A gap by homotopy, when a simple bound is too crude: two C–C π bonds and three lone pairs of the anion [CH-]=C=S

The anion C₂HS⁻ (SMILES [CH-]=C=S, with its heavy atoms numbered from the left). It lies along z. Bond lengths in Å: C1–C2 1.21. We keep 10 electrons in 7 localized RHF/cc-pVDZ orbitals, and freeze the other 20. Filled in the mean field: 1 = s(S), 2 = πx(C1–C2), 3 = πy(C1–C2), 4 = px(S), 5 = py(S). Empty: 6 = πx*(C1–C2), 7 = πy*(C1–C2).
H = Σ h_pq E_pq + ½ Σ (pq|rs) (E_pq E_rs − δ_qr E_ps), where E_pq = a†_p↑ a_q↑ + a†_p↓ a_q↓. It is defined by these rounded integrals, in millihartree, with h_pq = h_qp and (pq|rs) = (qp|rs) = (rs|pq). Any others are small, and are set to zero.
h11 = −3382, h22 = −2791, h33 = −2791, h44 = −3006, h55 = −3006, h66 = −2582, h77 = −2582, h24 = −126, h26 = 254, h35 = −126, h37 = 254, h46 = −37, h57 = −37
(11|11) = 548, (11|22) = 192, (11|33) = 192, (11|44) = 437, (11|55) = 437, (11|66) = 232, (11|77) = 232, (22|22) = 474, (22|33) = 434, (22|44) = 228, (22|55) = 224, (22|66) = 465, (22|77) = 432, (33|33) = 474, (33|44) = 224, (33|55) = 228, (33|66) = 432, (33|77) = 465, (44|44) = 436, (44|55) = 390, (44|66) = 267, (44|77) = 258, (55|55) = 436, (55|66) = 258, (55|77) = 267, (66|66) = 495, (66|77) = 457, (77|77) = 495
(12|12) = 1, (13|13) = 1, (14|14) = 81, (15|15) = 81, (16|16) = 10, (17|17) = 10, (23|23) = 20, (24|24) = 9, (25|25) = 1, (26|26) = 125, (27|27) = 13, (34|34) = 1, (35|35) = 9, (36|36) = 13, (37|37) = 125, (45|45) = 23, (46|46) = 30, (47|47) = 3, (56|56) = 3, (57|57) = 30, (67|67) = 19
(11|24) = 7, (11|26) = −43, (11|35) = 7, (11|37) = −43, (11|46) = 67, (11|57) = 67, (22|24) = −2, (22|26) = 8, (22|35) = −1, (22|37) = 7, (22|46) = −58, (22|57) = −51, (33|24) = −1, (33|26) = 7, (33|35) = −2, (33|37) = 8, (33|46) = −51, (33|57) = −58, (44|24) = 15, (44|26) = −50, (44|35) = 14, (44|37) = −47, (44|46) = 48, (44|57) = 38, (55|24) = 14, (55|26) = −47, (55|35) = 15, (55|37) = −50, (55|46) = 38, (55|57) = 48, (66|24) = 8, (66|26) = −24, (66|35) = 7, (66|37) = −20, (66|46) = −55, (66|57) = −48, (77|24) = 7, (77|26) = −20, (77|35) = 8, (77|37) = −24, (77|46) = −48, (77|57) = −55
(12|14) = −4, (12|16) = −2, (13|15) = −4, (13|17) = −2, (14|16) = 28, (15|17) = 28, (23|27) = 1, (23|36) = 1, (23|45) = 2, (23|47) = −4, (23|56) = −4, (23|67) = 16, (24|26) = −29, (24|35) = 7, (24|37) = −24, (24|46) = −1, (25|27) = −3, (25|34) = 1, (25|36) = −3, (25|45) = 1, (26|35) = −24, (26|37) = 100, (26|46) = −3, (26|57) = −4, (27|34) = −3, (27|36) = 13, (27|45) = −2, (27|67) = −2, (34|36) = −3, (34|45) = 1, (35|37) = −29, (35|57) = −1, (36|45) = −2, (36|67) = −2, (37|46) = −4, (37|57) = −3, (45|47) = 5, (45|56) = 5, (45|67) = 5, (46|57) = 25, (47|56) = 3, (47|67) = −3, (56|67) = −3

The aim is a proved window on the lowest singlet level of one symmetry, starting from an operator below H whose levels can be written down. The exact low levels and their states were computed first, by diagonalization. No proof relies on them, but they were used to pose the problem, and help to choose the symmetry, where to start, which bounds to try or keep and when to stop. A ket such as |2222u0d⟩ is the normalized, spin-adapted configuration with those occupations n1, n2, …, where u and d are single electrons that raise and lower the running spin by ½ (Condon–Shortley phases, creators in orbital order). Numbers are shown rounded, so 0.00 need not be exactly zero, and bounds are rounded outwards. Any number whose inputs aren't all shown comes from unrounded values, and a list of the lowest or largest may stop within a tie.

Setting up
Every term of H conserves the parity of n1 and of n2 + n4 + n6. E₁ ≤ E₂ ≤ … are the levels of H on the 69 singlet configurations of 10 electrons with n1 even and n2 + n4 + n6 even.
Measure energies from ⟨2222200|H|2222200⟩ = −16094. The mean field of |2222200⟩, F_pq = h_pq + Σ_r n_r [(pq|rr) − ½(pr|rq)], has F11 = −482, F22 = −192, F33 = −192, F44 = −126, F55 = −126, F66 = 545, F77 = 545, F24 = −70 and F35 = −70, with the rest at most 2 in size.
The lowest diagonal energies:
  |2222200⟩ at 0
  ⟨2222u0d|H|2222u0d⟩ = F77 − F55 − (55|77) + 2(57|57) = 545 + 126 − 267 + 2·30 = 464 (py(S) → πy*)
  ⟨222u2d0|H|222u2d0⟩ = F66 − F44 − (44|66) + 2(46|46) = 545 + 126 − 267 + 2·30 = 464 (px(S) → πx*)
  |22u220d⟩ at 522, |2u222d0⟩ at 522, |2202220⟩ at 741

A trial state for E₁
Let ψ be the normalized lowest state in a trial space of selected configurations, with the mean μ (an upper bound), the residual r = (H − μ)ψ and the variance σ² = |r|². Select |2222200⟩. Then μ = 0.0 and σ² = 71500. Adding a configuration f, with residual r and Δ = H_ff − μ, should lower μ by the second-order gain √(Δ²/4 + r²) − Δ/2 ≈ r²/Δ. Each addition cancels its share of σ², but brings new residuals.
Candidates to add:
  |2222002⟩: r = 30, Δ = 1265, gain 0.71, share 1%
  |222uudd⟩: r = −38, Δ = 1196, gain 1.2, share 2%
  |2202202⟩ (πy² → πy*²): r = 125, Δ = 833, gain 18, share 22%
  |2uu22dd⟩ (πx πy → πx* πy*): r = −150.7, Δ = 946, gain 23, share 32%
  |2ud22ud⟩: r = −113, Δ = 748, gain 17, share 18%
  |2022220⟩ (πx² → πx*²): r = 125, Δ = 833, gain 18, share 22%
Add all but |2222002⟩ and |222uudd⟩, the best four of these for μ. Then μ = −53.86 and σ² = 8730. If the first level is E and the second is at least β > μ, then ⟨(H − E)(H − β)⟩ ≥ 0 gives Temple's bound E ≥ μ − σ²/(β − μ), whose last term is the loss.

Dropping every square
For any occupations ν, put ρ_pp = n_p − ν_p and, for p < q, ρ_pq = E_pq + E_qp. With a and b running over these pairs, H = c + Σ u_a ρ_a + W, where W = ½ Σ (a|b) ρ_a ρ_b and u_pq = h_pq + Σ_r [ν_r (pq|rr) − ½(pr|rq)]. Any part of W with a positive definite matrix is a sum of squares and can be dropped, as in Onsager's argument.
Take ν from |2222200⟩, so that u_pq = F_pq + ½ Σ_r (ν_r − 1)(pr|rq):
  u11 = −482 + ½(548 + 1 + 1 + 81 + 81 − 10 − 10) = −136
  u22 = −192 + ½(1 + 474 + 20 + 9 + 1 − 125 − 13) = −8.5
  u33 = −192 + ½(1 + 20 + 474 + 1 + 9 − 13 − 125) = −8.5
  u44 = −126 + ½(81 + 9 + 1 + 436 + 23 − 30 − 3) = 132.5
  u55 = −126 + ½(81 + 1 + 9 + 23 + 436 − 3 − 30) = 132.5
  u66 = 545 + ½(10 + 125 + 13 + 30 + 3 − 495 − 19) = 378.5
  u77 = 545 + ½(10 + 13 + 125 + 3 + 30 − 19 − 495) = 378.5
  u46 = 2 + ½(28 − 29 − 3 + 48 + 5 + 55 + 3) = 55.5
  u57 = 2 + ½(28 − 3 − 29 + 5 + 48 + 3 + 55) = 55.5
  u24 = −63.5, u26 = 14, u35 = −63.5, u37 = 14
There W has the mean ½ Σ (pq|pq)⟨ρ_pq²⟩ = 10 + 10 + 125 + 13 + 13 + 125 + 30 + 3 + 3 + 30 = 362, so c = −362. The rounded matrix (a|b) is positive definite, by an exact check, once 0.5 is added to each (pq|pq) with p < q. As ρ_pq² ≤ 4, this shows that W ≥ −½·0.5·4·21 = −21. That leaves the one-electron operator −607 + Σ u_pq E_pq. Rotating the orbitals within each symmetry to diagonalize u turns its diagonal into −136.0, −35.6, −35.6, 147.6, 147.6, 390.4 and 390.4. The lowest fillings in this sector:
  2222200, one singlet: −607 − 2·136.0 − 2·35.6 − 2·35.6 + 2·147.64 + 2·147.64 = −430.8
  2222101, one singlet: −430.8 − 147.6 + 390.4 = −188.0
  2221210, one singlet: −430.8 − 147.6 + 390.4 = −188.0
  2212201, one singlet: −430.77 + 35.58 + 390.44 = −4.75
  2122210, one singlet: −430.77 + 35.58 + 390.44 = −4.75
  2222020, one singlet: −430.8 − 2·147.6 + 2·390.4 = 54.8
  2222002, one singlet: −430.8 − 2·147.6 + 2·390.4 = 54.8
So E₁ ≥ −431, E₂ ≥ −188, E₅ ≥ −5 and E₆ ≥ 54. With β = −188, which isn't above μ, there's no bound yet.

Putting the squares back gradually
Call that one-electron operator B. As V = H − B ≥ 0, every level of H(s) = B + sV rises with s. So start from a level of B that is high enough, and raise s, so that the level below rises towards it. A lower bound on that level there holds for all larger s, which leaves one level fewer to follow (Goerisch's and Plum's homotopy).
The eigenvalues θ₁ ≤ θ₂ ≤ … of H in a trial space of selected configurations (Ritz values) bound the levels from above. Their unit vectors φ_k, with the largest coefficient positive, have residuals r_k = (H − θ_k)φ_k outside that space. Lehmann's bound is Temple's for m states at once. If level m + 1 is at least β > θ_m, then levels 1 to m are at least the eigenvalues, in order, of the matrix L_kl = θ_k δ_kl − r_k·r_l/√((β − θ_k)(β − θ_l)). For every s, select the 51 configurations with at most three electrons moved from |2222200⟩. Each bound is L's top eigenvalue. At each stage, scan all the remaining s up to 1, in steps of 0.02, and take the one with the highest bound plus 15s, which favours long steps. The rows show that s, up to two others near it and the one nearest the estimate. The homotopy was run from each of B's levels 3 to 8, in each of two trial spaces. The run below was picked, among those of at most four stages that raise s at least twice, for a wide gap at a low cost.
At s = 0, θ₅ = −5 belongs to 0.61|22u220d⟩ + 0.61|2u222d0⟩ + …, in which ⟨V⟩ = 777. So it should reach β = 54 near s = 59/777 = 0.08. From the scan:
  s = 0.02: θ₅ = 10.7, L55 = 10.7 − 46.7/43.3 = 9.6, level 5 ≥ 9
  s = 0.06: θ₅ = 40.3, L55 = 40.3 − 34.1/13.7 = 37.8, level 5 ≥ 37
  s = 0.08: θ₅ = 54.8, too far
  s = 0.1: θ₅ = 69.0, too far
Take s = 0.06, so E₅ ≥ 37.
At s = 0.06, θ₄ = 24 belongs to 0.61|22u220d⟩ − 0.61|2u222d0⟩ + …, in which ⟨V⟩ = 461. So it should reach β = 37 near s = 0.06 + 13/461 = 0.09. From the scan:
  s = 0.06: θ₄ = 23.9, L44 = 23.9 − 7.15/13.1 = 23.4, level 4 ≥ 23
  s = 0.08: θ₄ = 33.1, L44 = 33.08 − 3.64/3.92 = 32.2, level 4 ≥ 32
  s = 0.12: θ₄ = 50.9, too far
Take s = 0.08, so E₄ ≥ 32.
At s = 0.08, θ₃ = −116 belongs to 0.57|2222u0d⟩ + 0.57|222u2d0⟩ + …, in which ⟨V⟩ = 834. So it should reach β = 32 near s = 0.08 + 148/834 = 0.26. From the scan:
  s = 0.14: θ₃ = −68.1, L33 = −68.14 − 43.2/100 = −68.6, level 3 ≥ −69
  s = 0.22: θ₃ = −10.6, L33 = −10.58 − 66.7/42.6 = −12.15, level 3 ≥ −13
  s = 0.26: θ₃ = 16.2, L33 = 16.17 − 78.1/15.8 = 11.2, level 3 ≥ 11
Take s = 0.26, so E₃ ≥ 11.
At s = 0.26, θ₂ = −35 belongs to 0.61|2222u0d⟩ − 0.61|222u2d0⟩ + …, in which ⟨V⟩ = 513. So it should reach β = 11 near s = 0.26 + 46/513 = 0.35. From the scan:
  s = 0.32: θ₂ = −5.0, L22 = −5.0 − 12.1/16.0 = −5.8, level 2 ≥ −6
  s = 0.34: θ₂ = 4.7, L22 = 4.7 − 11.6/6.30 = 2.9, level 2 ≥ 2
  s = 0.36: θ₂ = 14.3, too far
Take s = 0.34, so E₂ ≥ 2.

Closing the window on E₁
With β = 2, E₁ ≥ −53.86 − 8730/55.9 = −211. From here, aim for a window of at most 2 on E₁.

Improving the trial state for E₁
The largest |r| are 53 on |2002222⟩, 37 on |222uudd⟩ and 28 on |2222002⟩. Totals above each cut:
  above 20: five configurations, gain 4.4, share 74%
  above 10: 13 configurations, gain 5.8, share 91%
  above 5: 25 configurations, gain 6.5, share 99.1%
  above 2: 32 configurations, gain 6.6, share 99.9%
This step's goal is to bring the window on E₁ below 1.8. Of the cuts on |r| that were tried (50, 30, 20, 10, 5 and 3), take the highest that meets the goal. Add all above 3, and then any whose new residuals are above it, which takes the trial space from five to 44 configurations. Then μ = −60.26 and σ² = 35.4. So E₁ ≥ −60.255 − 35.4/62.3 = −60.83.

Result
So E₁ lies in [−60.83, −60.25], a window of 0.58. Diagonalization gives E₁ = −60.275 and E₂ = 277 (computed).

A second case: two C–C π bonds and two lone pairs of the anion [CH-]=C=S with its C2–S bond stretched to 1.90 Å

The anion C₂HS⁻ (SMILES [CH-]=C=S, with its heavy atoms numbered from the left), with its C2–S bond stretched from 1.65 to 1.90 Å. It lies along z. Bond lengths in Å: C1–C2 1.21. We keep 8 electrons in 6 localized RHF/6-31G orbitals, and freeze the other 22. Filled in the mean field: 1 = πx(C1–C2), 2 = πy(C1–C2), 3 = px(S), 4 = py(S). Empty: 5 = πx*(C1–C2), 6 = πy*(C1–C2).
Now H has these integrals:
h11 = −2324, h22 = −2324, h33 = −2116, h44 = −2116, h55 = −2047, h66 = −2047, h13 = −61, h15 = 147, h24 = −61, h26 = 147, h35 = 33, h46 = 33
(11|11) = 473, (11|22) = 434, (11|33) = 202, (11|44) = 199, (11|55) = 474, (11|66) = 440, (22|22) = 473, (22|33) = 199, (22|44) = 202, (22|55) = 440, (22|66) = 474, (33|33) = 439, (33|44) = 391, (33|55) = 228, (33|66) = 222, (44|44) = 439, (44|55) = 222, (44|66) = 228, (55|55) = 505, (55|66) = 466, (66|66) = 505
(12|12) = 19, (13|13) = 4, (15|15) = 135, (16|16) = 14, (24|24) = 4, (25|25) = 14, (26|26) = 135, (34|34) = 24, (35|35) = 16, (36|36) = 1, (45|45) = 1, (46|46) = 16, (56|56) = 20
(11|13) = −3, (11|15) = 9, (11|24) = −2, (11|26) = 7, (11|35) = −42, (11|46) = −37, (22|13) = −2, (22|15) = 7, (22|24) = −3, (22|26) = 9, (22|35) = −37, (22|46) = −42, (33|13) = 8, (33|15) = −43, (33|24) = 7, (33|26) = −41, (33|35) = 41, (33|46) = 33, (44|13) = 7, (44|15) = −41, (44|24) = 8, (44|26) = −43, (44|35) = 33, (44|46) = 41, (55|13) = 2, (55|15) = −19, (55|24) = 2, (55|26) = −16, (55|35) = −42, (55|46) = −37, (66|13) = 2, (66|15) = −16, (66|24) = 2, (66|26) = −19, (66|35) = −37, (66|46) = −42
(12|16) = 1, (12|25) = 1, (12|34) = 1, (12|36) = −3, (12|45) = −3, (12|56) = 17, (13|15) = −21, (13|24) = 3, (13|26) = −17, (14|16) = −2, (14|25) = −2, (15|24) = −17, (15|26) = 108, (15|35) = −3, (15|46) = −4, (16|23) = −2, (16|25) = 14, (16|34) = −1, (16|56) = −2, (23|25) = −2, (24|26) = −21, (25|34) = −1, (25|56) = −2, (26|35) = −4, (26|46) = −3, (34|36) = 4, (34|45) = 4, (34|56) = 3, (35|46) = 13, (36|45) = 1, (36|56) = −3, (45|56) = −3

The aim is a proved window on the lowest singlet level of one symmetry, starting from an operator below H whose levels can be written down. Again the exact levels and states were used to pose the problem, and help to choose the symmetry, where to start, which bounds to try or keep and when to stop.

Setting up
Every term of H conserves the parity of n2 + n4 + n6. E₁ ≤ E₂ ≤ … are the levels of H on the 57 singlet configurations of 8 electrons with n2 + n4 + n6 even.
Measure energies from ⟨222200|H|222200⟩ = −9530. The mean field of |222200⟩ has F11 = −204, F22 = −204, F33 = −121, F44 = −121, F55 = 515, F66 = 515, F13 = −46 and F24 = −46, with the rest at most 1 in size.
The lowest diagonal energies:
  |222200⟩ at 0
  ⟨222u0d|H|222u0d⟩ = F66 − F44 − (44|66) + 2(46|46) = 515 + 121 − 228 + 2·16 = 440 (py(S) → πy*)
  ⟨22u2d0|H|22u2d0⟩ = F55 − F33 − (33|55) + 2(35|35) = 515 + 121 − 228 + 2·16 = 440 (px(S) → πx*)
  ⟨2u220d|H|2u220d⟩ = F66 − F22 − (22|66) + 2(26|26) = 515 + 204 − 474 + 2·135 = 515 (πy → πy*)

A trial state for E₁
Select |222200⟩. Then μ = 0.0 and σ² = 79500.
Candidates to add:
  |202202⟩ (πy² → πy*²): r = 135, Δ = 790, gain 22, share 23%
  |uu22dd⟩ (πx πy → πx* πy*): r = −163, Δ = 918, gain 28, share 33%
  |ud22ud⟩: r = −122, Δ = 698, gain 21, share 19%
  |022220⟩ (πx² → πx*²): r = 135, Δ = 790, gain 22, share 23%
Add them all. Then μ = −63.2 and σ² = 6550.

Dropping every square
Take ν from |222200⟩, so that u_pq = F_pq + ½ Σ_r (ν_r − 1)(pr|rq):
  u11 = −204 + ½(473 + 19 + 4 − 135 − 14) = −30.5
  u22 = −204 + ½(19 + 473 + 4 − 14 − 135) = −30.5
  u33 = −121 + ½(4 + 439 + 24 − 16 − 1) = 104
  u44 = −121 + ½(4 + 24 + 439 − 1 − 16) = 104
  u55 = 515 + ½(135 + 14 + 16 + 1 − 505 − 20) = 335.5
  u66 = 515 + ½(14 + 135 + 1 + 16 − 20 − 505) = 335.5
  u35 = 1 + ½(−21 − 2 + 41 + 4 + 42 + 3) = 34.5
  u46 = 1 + ½(−2 − 21 + 4 + 41 + 3 + 42) = 34.5
  u13 = −42, u15 = 16.5, u24 = −42, u26 = 16.5
There W has the mean ½ Σ (pq|pq)⟨ρ_pq²⟩ = 135 + 14 + 14 + 135 + 16 + 1 + 1 + 16 = 332, so c = −332. The rounded matrix (a|b) is positive definite, by an exact check, once 1 is added to each (pq|pq) with p < q. As ρ_pq² ≤ 4, this shows that W ≥ −½·1·4·15 = −30. That leaves the one-electron operator −656 + Σ u_pq E_pq. Rotating the orbitals within each symmetry to diagonalize u turns its diagonal into −44.3, −44.3, 112.4, 112.4, 340.8 and 340.8. The lowest fillings in this sector:
  222200, one singlet: −656 − 2·44.26 − 2·44.26 + 2·112.43 + 2·112.43 = −383.3
  222101, one singlet: −383.3 − 112.4 + 340.8 = −154.9
  221210, one singlet: −383.3 − 112.4 + 340.8 = −154.9
  212201, one singlet: −383.3 + 44.3 + 340.8 = 1.8
  122210, one singlet: −383.3 + 44.3 + 340.8 = 1.8
  222020, one singlet: −383.3 − 2·112.4 + 2·340.8 = 73.5
  222002, one singlet: −383.3 − 2·112.4 + 2·340.8 = 73.5
So E₁ ≥ −384, E₂ ≥ −155, E₅ ≥ 1 and E₆ ≥ 73. With β = −155, which isn't above μ, there's no bound yet.

Putting the squares back gradually
For every s, select the 45 configurations with at most three electrons moved from |222200⟩. The homotopy was run from each of B's levels 3 to 8, in each of two trial spaces. The run below was picked, among those of at most four stages that raise s at least twice, for a wide gap at a low cost.
At s = 0, θ₅ = 2 belongs to 0.65|2u220d⟩ + 0.65|u222d0⟩ + …, in which ⟨V⟩ = 726. So it should reach β = 73 near s = 71/726 = 0.10. From the scan:
  s = 0: θ₅ = 1.8, L55 = 1.8 − 9.13/71.2 = 1.7, level 5 ≥ 1
  s = 0.06: θ₅ = 44.5, L55 = 44.47 − 13.9/28.5 = 43.98, level 5 ≥ 43
  s = 0.08: θ₅ = 58.4, L55 = 58.37 − 23.7/14.6 = 56.75, level 5 ≥ 56
  s = 0.1: θ₅ = 72.1, L55 = 72.131 − 36.6/0.869 = 30.0, the other entries lift the top eigenvalue to 39.5, level 5 ≥ 39
Take s = 0.08, so E₅ ≥ 56.
At s = 0.08, θ₄ = 32 belongs to 0.65|2u220d⟩ − 0.65|u222d0⟩ + …, in which ⟨V⟩ = 372. So it should reach β = 56 near s = 0.08 + 24/372 = 0.14. From the scan:
  s = 0.08: θ₄ = 32.1, L44 = 32.1 − 0.630/23.9 = 32.1, level 4 ≥ 32
  s = 0.14: θ₄ = 54.3, L44 = 54.25 − 0.855/1.75 = 53.8, level 4 ≥ 53
Take s = 0.14, so E₄ ≥ 53.
At s = 0.14, θ₃ = −56 belongs to 0.66|222u0d⟩ + 0.66|22u2d0⟩ + …, in which ⟨V⟩ = 638. So it should reach β = 53 near s = 0.14 + 109/638 = 0.31. From the scan:
  s = 0.24: θ₃ = 4.6, L33 = 4.6 − 13.6/48.4 = 4.3, level 3 ≥ 4
  s = 0.32: θ₃ = 49.5, L33 = 49.49 − 30.7/3.51 = 40.7, level 3 ≥ 40
  s = 0.36: θ₃ = 71.1, too far
Take s = 0.32, so E₃ ≥ 40.
At s = 0.32, θ₂ = 15 belongs to 0.62|222u0d⟩ − 0.62|22u2d0⟩ + …, in which ⟨V⟩ = 473. So it should reach β = 40 near s = 0.32 + 25/473 = 0.37. From the scan:
  s = 0.32: θ₂ = 15.0, L22 = 14.97 − 18.6/25.0 = 14.2, level 2 ≥ 14
  s = 0.36: θ₂ = 33.7, L22 = 33.68 − 21.05/6.32 = 30.35, level 2 ≥ 30
  s = 0.38: θ₂ = 42.9, too far
Take s = 0.36, so E₂ ≥ 30.

Closing the window on E₁
With β = 30, E₁ ≥ −63.2 − 6550/93.2 = −134. From here, aim for a window of at most 2 on E₁.

Improving the trial state for E₁
The largest |r| are 62 on |002222⟩, 20 on |22uudd⟩ and 16 on |u022d2⟩. Totals above each cut:
  above 50: one configuration, gain 2.2, share 58%
  above 10: 11 configurations, gain 4.2, share 90%
  above 5: 21 configurations, gain 4.9, share 99.3%
  above 1: 31 configurations, gain 4.9, share 99.97%
This step's goal is to bring the window on E₁ below 1.8. Of the cuts on |r| that were tried (50, 30, 20, 10 and 5), take the highest that meets the goal. Add all above 5, and then any whose new residuals are above it, which takes the trial space from five to 30 configurations. Then μ = −67.79 and σ² = 81.4. So E₁ ≥ −67.79 − 81.4/97.8 = −68.63.

Result
So E₁ lies in [−68.63, −67.79], a window of 0.84. Diagonalization gives E₁ = −67.840 and E₂ = 282 (computed).